Three lower bounds compared for a quartic-plus-sextic potential on the line

(a) A particle on the line has H = −d²/dx² + V with V = x⁶ + x⁴ (ħ²/2m = 1). E₀ is its lowest energy. Bound E₀ by a solvable potential, by a factorization and by Temple's inequality.
(b) As in (a), with V = 4x⁶ + x⁴.

Bounds are rounded outwards (lower ones down, upper ones up), and energy variances are rounded up. Gaps, percentages and ratios of misses come from the rounded numbers as printed.

(a) The ground state has no node, so work among even states. By symmetry all formulas are written for x > 0.

The harmonic potential V₀ = x² has levels eₙ = 4n + 1. Since
  V − V₀ + 5/27 = x⁶ + x⁴ − x² + 5/27 = (x² − 1/3)²(x² + 5/3) ≥ 0
min–max gives E₀ ≥ 1 − 5/27 = 22/27.

For real W(x), integrating ‖ψ′ + Wψ‖² by parts gives H = A†A + U, with A = d/dx + W and U = V + W′ − W² (W(0) = 0 leaves no boundary term). As A†A ≥ 0, E₀ ≥ inf U, and a number lies under U if the difference can be written with no negative term. With W = bx³ + ax, U = (1 − b²)x⁶ + (1 − 2ab)x⁴ + (3b − a²)x² + a, and inf U is largest near a = 1.32 and b = 0.693. For W = 17x³/25 + 33x/25,
  W′ = 51x²/25 + 33/25 and W² = 289x⁶/625 + 1122x⁴/625 + 1089x²/625
  U = 336x⁶/625 − 497x⁴/625 + 186x²/625 + 33/25
  U − 33/25 = 336x⁶/625 − 497x⁴/625 + 186x²/625 = (336/625)x²(x² − 71/96)² + 17x²/4800 ≥ 0
so E₀ ≥ 33/25 = 1.32.

Let E₁ be the next level in this sector. The harmonic potential V₀ = 4x² has levels eₙ = 2(4n + 1). Since
  V − V₀ + 17/8 = x⁶ + x⁴ − 4x² + 17/8 = (x² − 1)²(x² + 1) + 2(x² − 3/4)² ≥ 0
min–max gives E₁ ≥ 10 − 17/8 = 63/8. If E₁ ≥ ρ, then (H − E₀)(H − ρ) ≥ 0, so a state of mean energy η < ρ and variance σ² gives Temple's bounds η − σ²/(ρ − η) ≤ E₀ ≤ η.

For ψ = (1 + 2x²/3)φ with φ = e^(−3x²/2), (H − 1)ψ = (2x⁸/3 + 5x⁶/3 − 5x⁴ + x²/3 + 2/3)φ. Averaging over the normalized φ², ⟨xⁿ⁺²⟩/⟨xⁿ⟩ = (n + 1)/6, so ⟨x²⟩ = 1/6, ⟨x⁴⟩ = 1/12, ⟨x⁶⟩ = 5/72, ⟨x⁸⟩ = 35/432, ⟨x¹⁰⟩ = 35/288, ⟨x¹²⟩ = 385/1728, ⟨x¹⁴⟩ = 5005/10368 and ⟨x¹⁶⟩ = 25025/20736. Then
  ‖ψ‖² = ⟨4x⁴/9 + 4x²/3 + 1⟩ = 1/27 + 2/9 + 1 = 34/27
  (ψ, (H − 1)ψ) = ⟨4x¹⁰/9 + 16x⁸/9 − 5x⁶/3 − 43x⁴/9 + 7x²/9 + 2/3⟩ = 35/648 + 35/243 − 25/216 − 43/108 + 7/54 + 2/3 = 467/972
  ‖(H − 1)ψ‖² = ⟨4x¹⁶/9 + 20x¹⁴/9 − 35x¹²/9 − 146x¹⁰/9 + 27x⁸ − 10x⁶/9 − 59x⁴/9 + 4x²/9 + 4/9⟩ = 25025/46656 + 25025/23328 − 13475/15552 − 2555/1296 + 35/16 − 25/324 − 59/108 + 2/27 + 4/9 = 2213/2592
so η = 1 + (467/972)/(34/27) = 1691/1224 and σ² = (2213/2592)/(34/27) − (467/1224)² < 0.533. Thus E₀ ≥ 1691/1224 − 0.533/(63/8 − 1691/1224) > 1.299.

So 1.320 ≤ E₀ ≤ 1.382, a gap of 4.6% of the zero-point energy. Numerically (uncertified) E₀ ≈ 1.3585. On the same scale the lower bounds 0.814, 1.320 and 1.299 miss it by 40%, 2.8% and 4.4%, and the upper by 1.7%. Here the factorization comes 0.0595/0.0385 ≈ 1.5 times closer than Temple's inequality.

(b) The harmonic potential V₀ = 9x²/4 has levels eₙ = (3/2)(4n + 1). Since
  V − V₀ + 1/2 = 4x⁶ + x⁴ − 9x²/4 + 1/2 = (x² − 1/3)²(4x² + 95/48) + (27/16)(x² − 11/27)² ≥ 0
min–max gives E₀ ≥ 3/2 − 1/2 = 1.

With W = bx³ + ax, U = (4 − b²)x⁶ + (1 − 2ab)x⁴ + (3b − a²)x² + a, and inf U is largest near a = 1.66 and b = 1.23. For W = 13x³/10 + 33x/20,
  W′ = 39x²/10 + 33/20 and W² = 169x⁶/100 + 429x⁴/100 + 1089x²/400
  U = 231x⁶/100 − 329x⁴/100 + 471x²/400 + 33/20
  U − 33/20 = 231x⁶/100 − 329x⁴/100 + 471x²/400 = (231/100)x²(x² − 47/66)² + x²/165 ≥ 0
so E₀ ≥ 33/20 = 1.65.

The harmonic potential V₀ = 9x² has levels eₙ = 3(4n + 1). Since
  V − V₀ + 37/8 = 4x⁶ + x⁴ − 9x² + 37/8 = 4x²(x² − 3/4)² + 7(x² − 45/56)² + 47/448 ≥ 0
min–max gives E₁ ≥ 15 − 37/8 = 83/8.

For ψ = φ = e^(−3x²/2), (H − 3)ψ = (4x⁶ + x⁴ − 9x²)φ. Averaging over the normalized φ², ⟨xⁿ⁺²⟩/⟨xⁿ⟩ = (n + 1)/6, so ⟨x²⟩ = 1/6, ⟨x⁴⟩ = 1/12, ⟨x⁶⟩ = 5/72, ⟨x⁸⟩ = 35/432, ⟨x¹⁰⟩ = 35/288 and ⟨x¹²⟩ = 385/1728. Then
  (ψ, (H − 3)ψ) = ⟨4x⁶ + x⁴ − 9x²⟩ = 5/18 + 1/12 − 3/2 = −41/36
  ‖(H − 3)ψ‖² = ⟨16x¹² + 8x¹⁰ − 71x⁸ − 18x⁶ + 81x⁴⟩ = 385/108 + 35/36 − 2485/432 − 5/4 + 27/4 = 617/144
so η = 3 − 41/36 = 67/36 and σ² = 617/144 − (41/36)² = 242/81. Thus E₀ ≥ 67/36 − (242/81)/(83/8 − 67/36) = 3703/2452 > 1.510.

So 1.650 ≤ E₀ ≤ 1.862, a gap of 12% of the zero-point energy. Numerically (uncertified) E₀ ≈ 1.7350. On the same scale the lower bounds 1.000, 1.650 and 1.510 miss it by 42%, 4.9% and 13%, and the upper by 7.3%. Here the factorization comes 0.225/0.085 ≈ 2.6 times closer than Temple's inequality.